Nine strictly correlated electrons in a dome-shaped cloud

In continuous three-dimensional space, nine electrons have a density ρ ∝ √(1 − r²/4) for r < 2. Pairs at distance d repel with w = exp(−d/2)/d. V is the least mean repulsion of any plan, a joint distribution of the 9 positions with density ρ.

Bounds on V are rounded outwards (lower ones down, upper ones up), and percentages come from the printed numbers unless stated otherwise.

A first bound uses only ∫r²ρ = 9·2 = 18. As Σ_{i<j} d² = 9Σ|r_i|² − |Σr_i|², the mean d² of the 36 pairs is at most (1/4)·18 = 4.5, and since w is falling and convex in d², V is at least 36 times w at that d²: V ≥ 5.87.

Upper bounds. The mean number N(r) within r is 1, 2, … at r = 0.821, 1.05, 1.21, 1.35, 1.47, 1.59, 1.70, 1.82. Cut ρ into 1800 thin shells of equal weight, deal them into 200 equally likely configurations, optimize each one's angles and rotate it at random. Placing electrons at N(r) = t, 1 + t, 2 + t, … for 0 < t < 1 gives V ≤ 7.4621, the zigzag t, 2 − t, 2 + t, 4 − t, 4 + t, … gives 7.4303, and annealing the deal gives 7.4207 (16 s).

Lower bounds. Suppose w ≥ g = u(r) + u(r′) + Σ_{l≤L} K_l(r, r′) P_l(cos θ) at all radii and mutual angles θ, where each kernel K_l is positive semidefinite. Summed over all pairs and self-pairs, its term is a sum of squared multipole moments, which average at least those of ρ (zero for l > 0). So V ≥ 8∫ρu + ½∬ρρK₀ − ½Σ∫ρK_l(r, r). A semidefinite program finds g in 18 radial splines, and interval arithmetic checks it everywhere, lowering it slightly where needed. Gaps to the best plan are relative to its repulsion:
L | unknowns | V ≥ | gap | time | g at r = r′ = 1.4
0 | 171 | 3.8998 | 47% | 5 s | 0.088
1 | 342 | 6.6743 | 10% | 6 s | 0.185 + 0.149 cos θ
2 | 513 | 7.2502 | 2.3% | 9 s | 0.223 + 0.209 cos θ + 0.074 P₂
3 | 684 | 7.4009 | 0.27% | 9 s | 0.247 + 0.252 cos θ + 0.124 P₂ + 0.036 P₃
4 | 855 | 7.4011 | 0.26% | 11 s | 0.247 + 0.251 cos θ + 0.123 P₂ + 0.035 P₃
Terms of g under 0.0005 in size are left out.

So 7.4011 ≤ V ≤ 7.4207. What follows is uncertified. In the best plan, multipole fluctuations account for 3% of the unrounded gap (l = 1), 12% (l = 2) and 4% (l = 3). The rest is any other l, w − g on the plan's pairs, and discretization.

The bound's derivative approximates the Kantorovich potential v = δV/δρ; a trap −v would balance the repulsion. The last three columns are averages over the best plan, for an electron at r and for the count within r:
r | N(r) | ρ | v − v(1.9) | outward force | distance to nearest neighbour | count's variance
0.47 | 0.19 | 0.44 | 1.61 | 0.67 | 1.5 | 0.16
0.69 | 0.60 | 0.43 | 1.43 | 1.0 | 1.4 | 0.24
0.94 | 1.48 | 0.40 | 1.15 | 1.2 | 1.4 | 0.34
1.1 | 2.30 | 0.38 | 0.954 | 1.3 | 1.5 | 0.77
1.2 | 2.92 | 0.36 | 0.826 | 1.3 | 1.4 | 0.86
1.4 | 4.39 | 0.33 | 0.573 | 1.3 | 1.5 | 0.57
1.5 | 5.21 | 0.30 | 0.449 | 1.2 | 1.5 | 0.37
1.6 | 6.08 | 0.27 | 0.330 | 1.2 | 1.5 | 0.98
1.7 | 6.96 | 0.24 | 0.214 | 1.1 | 1.5 | 1.51
1.8 | 7.81 | 0.20 | 0.105 | 1.1 | 1.5 | 0.94
1.9 | 8.55 | 0.14 | 0 | 1.0 | 1.6 | 0.26

How closely the rounded series for g follow w at r = r′ = 1.4 (rounded and not yet lowered, they can slightly exceed it):
θ | w | L = 1 | L = 2 | L = 4
15° | 2.279 | 0.329 | 0.491 | 0.628
30° | 0.960 | 0.314 | 0.450 | 0.553
45° | 0.546 | 0.290 | 0.389 | 0.449
60° | 0.355 | 0.260 | 0.318 | 0.342
75° | 0.250 | 0.224 | 0.248 | 0.251
90° | 0.188 | 0.185 | 0.186 | 0.186
105° | 0.148 | 0.146 | 0.139 | 0.145
120° | 0.123 | 0.111 | 0.109 | 0.121
150° | 0.096 | 0.056 | 0.088 | 0.095
180° | 0.088 | 0.036 | 0.088 | 0.084

Each program's dual is a relaxed pair distribution. In any plan 9 + 2⟨Σ_{i<j} P_l(cos θ)⟩ is a mean square, but these distributions need to keep it nonnegative only for l ≤ L:
l | L = 1 | L = 2 | L = 4 | plan
1 | 0.1 | 0.2 | 0.3 | 0.3
2 | −24 | 0.2 | 0.4 | 0.3
3 | 21 | −18 | 0.3 | 0.4
4 | 31 | 41 | 8 | 5
5 | −5 | 4 | 23 | 24
6 | −5 | 16 | 9 | 9

Some of the plan's configurations, as radii and angles from the outermost, with their repulsion before rounding:
1.6 at 0°, 1.6 at 76°, 1.6 at 74°, 1.6 at 119°, 1.3 at 77°, 1.3 at 142°, 1.2 at 78°, 1.2 at 143°, 0.38 at 58°: repulsion 7.51
1.8 at 0°, 1.8 at 87°, 1.5 at 137°, 1.5 at 76°, 1.5 at 124°, 1.4 at 74°, 1.1 at 75°, 1.1 at 145°, 0.55 at 50°: repulsion 7.45
1.9 at 0°, 1.9 at 97°, 1.7 at 132°, 1.5 at 77°, 1.3 at 124°, 1.3 at 72°, 1.0 at 73°, 0.97 at 149°, 0.65 at 50°: repulsion 7.39
1.9 at 0°, 1.9 at 104°, 1.7 at 126°, 1.5 at 73°, 1.4 at 71°, 1.2 at 132°, 1.0 at 144°, 0.90 at 68°, 0.73 at 55°: repulsion 7.38
2.0 at 0°, 1.8 at 112°, 1.8 at 118°, 1.5 at 72°, 1.4 at 71°, 1.1 at 138°, 1.1 at 141°, 0.85 at 63°, 0.79 at 59°: repulsion 7.36